The equation of state of the Kondo lattice model on a chain with four-rings and three sites per cell

Spin-½ electrons move on an infinite one-dimensional lattice with sites A, B and C in each cell. Each site i also has a localized spin ½, labelled i′. Each cell's bonds, with the far end's cell offset in brackets, are of three types:
  α: A–B
  β: B–C
  γ: A–B(1), B–A(1)
Coordination numbers are 3 for A, 4 for B, and 1 for C.

  H = −Σ_bonds t T_ij + Σ_sites J_K S_i·S_i′,

with T_ij = Σ_σ (c†_iσ c_jσ + h.c.), n_i = n_i↑ + n_i↓ and S_i the spin at i. Here t = 1 and J_K = 0.5. Let e(n) be the ground-state energy per site at n electrons per site. What do bounds on it prove about the chemical potential, the charge gap at n = 2/3 and phase separation?

Bounds are rounded outwards (lower ones down, upper ones up), the lines' intercepts down and trial values Φ up. Percentages come from the printed numbers.

Lower bounds come from Anderson's argument. In a symmetry-averaged state equivalent terms have equal means, so one cell of H − μ Σ n_i has the same mean as any cluster operator h with the same total coefficient for each type of term. That mean is at least the lowest level of h over all particle numbers, or the sum of these if several clusters share h. The coefficients are optimized on the sites A0 B0 C0 (I) and A0 B0 A1 (II), and then on A0 A1 B1 C1 A2, there with T_ij and S_i·S_j allowed on further pairs, in 1 s a point. Sites are named by position, so B1 is site B of cell 1. Upper bounds are from matrix-product states of bond dimension up to 56. The gap between the two is given relative to the energy that the upper bound gains over uncorrelated sites, filled at random so as to minimize just the on-site terms.

At n = 2/3, with sites numbered from 1 as listed, the coefficients on three sites, at μ = −1.27, round to
  h on I = −0.18 T_12 − T_23 + 0.09 S_2·S_2′ + 0.5 S_3·S_3′ + 0.07 n_1 + 0.61 n_2 + 1.27 n_3.
  h on II = −0.82 T_12 − 2 T_23 + 0.05 S_1·S_1′ + 0.45 S_3·S_3′ + 0.41 S_2·S_2′ − 0.2 n_1 + 1.4 n_3 + 0.66 n_2.
With 0, 1, 2, … electrons the lowest levels are about 0.00, −0.31, −0.410, −0.31, −0.11, 1.64, 3.90 on I; 0.00, −1.54, −2.741, −2.738, −2.60, 0.35, 3.72 on II. The proved minima give e ≥ [−0.4101 − 2.7407 − 1.27 × 2]/3 ≥ −1.897.

The table's other lower bounds, including all those on 5 sites, come from separate certificates that are not shown. Unless stated otherwise, what follows uses the better lower bound in each row. Each certificate holds at every density, as a line of slope μ below e(n).
n | lower bound, 3 sites | lower bound, 5 sites | upper bound | uncorrelated sites | gap | the better bound's line
1/6 | −0.567 | −0.565 | −0.500 | −0.063 | 15% | −0.001 − 3.387n
1/3 | −1.098 | −1.064 | −0.842 | −0.125 | 31% | −0.08 − 2.952n
1/2 | −1.587 | −1.343 | −1.064 | −0.188 | 32% | −1.153 − 0.381n
2/3 | −1.897 | −1.406 | −1.236 | −0.250 | 17% | −1.152 − 0.381n
5/6 | −2.067 | −1.469 | −1.277 | −0.313 | 20% | −1.188 − 0.338n
1 | −2.146 | −1.501 | −1.314 | −0.375 | 20% | −1.501
7/6 | −2.067 | −1.469 | −1.275 | −0.313 | 20% | −1.864 + 0.338n
Exactly, e(0) = 0 and e(2) = 0.

Since e is convex, its slopes on either side of n lie between those of any chords to a lower and a higher density. The best chords give:
  n = 1/6: μ ≥ (−0.565 − 0)/(1/6) ≥ −3.39 and μ ≤ (−0.842 + 0.565)/(1/6) ≤ −1.66
  n = 1/3: μ ≥ (−1.064 − 0)/(1/3) ≥ −3.20 and μ ≤ (−1.236 + 1.064)/(1/3) ≤ −0.51
  n = 1/2: μ ≥ (−1.343 + 0.500)/(1/3) ≥ −2.53 and μ ≤ (−1.314 + 1.343)/0.5 ≤ 0.06
  n = 2/3: μ ≥ (−1.406 + 0.842)/(1/3) ≥ −1.70 and μ ≤ (−1.275 + 1.406)/0.5 ≤ 0.27
  n = 5/6: μ ≥ (−1.469 + 1.064)/(1/3) ≥ −1.22 and μ ≤ (−1.275 + 1.469)/(1/3) ≤ 0.59
  n = 1: μ ≥ (−1.501 + 1.236)/(1/3) ≥ −0.80 and μ ≤ (−1.275 + 1.501)/(1/6) ≤ 1.36
  n = 7/6: μ ≥ (−1.469 + 1.236)/0.5 ≥ −0.47 and μ ≤ (0 + 1.469)/(5/6) ≤ 1.77
The charge gap at n = 2/3, the jump of the slope, is at most 0.27 + 1.70 = 1.97. Chords cannot show that it is positive.

If two densities coexist, e is linear between them. That rules out these pairs, and any that enclose them:
  0 and 1/2: mixed with weights 2/3 and 1/3, they have energy at least −0.448, but e(1/6) ≤ −0.500;
  1/6 and 5/6: mixed with weights 3/4 and 1/4, they have energy at least −0.791, but e(1/3) ≤ −0.842;
  1/3 and 7/6: mixed with weights 3/5 and 2/5, they have energy at least −1.226, but e(2/3) ≤ −1.236;
  1 and 2: mixed with weights 5/6 and 1/6, they have energy at least −1.251, but e(7/6) ≤ −1.275.

At a given μ the density minimizes e − μn. A line a + sn and a trial value Φ of e − μn then require a + (s − μ)n ≤ Φ.
  At μ = −2.6 the state with n = 1/6 reaches −0.066, so n ≥ (−0.066 + 0.001)/(−3.387 + 2.6) ≥ 0.08 and n ≤ (−0.066 + 1.152)/(−0.381 + 2.6) ≤ 0.49.
  At μ = −1.9 the state with n = 1/3 reaches −0.208, so n ≥ (−0.208 + 0.001)/(−3.387 + 1.9) ≥ 0.13 and n ≤ (−0.208 + 1.152)/(−0.381 + 1.9) ≤ 0.63.
  At μ = −1.2 the state with n = 1/2 reaches −0.464, so n ≥ (−0.464 + 0.080)/(−2.952 + 1.2) ≥ 0.21 and n ≤ (−0.464 + 1.188)/(−0.338 + 1.2) ≤ 0.84.
  At μ = −0.4 the state with n = 2/3 reaches −0.969, so n ≥ (−0.969 + 0.080)/(−2.952 + 0.4) ≥ 0.34 and n ≤ (−0.969 + 1.864)/(0.338 + 0.4) ≤ 1.22.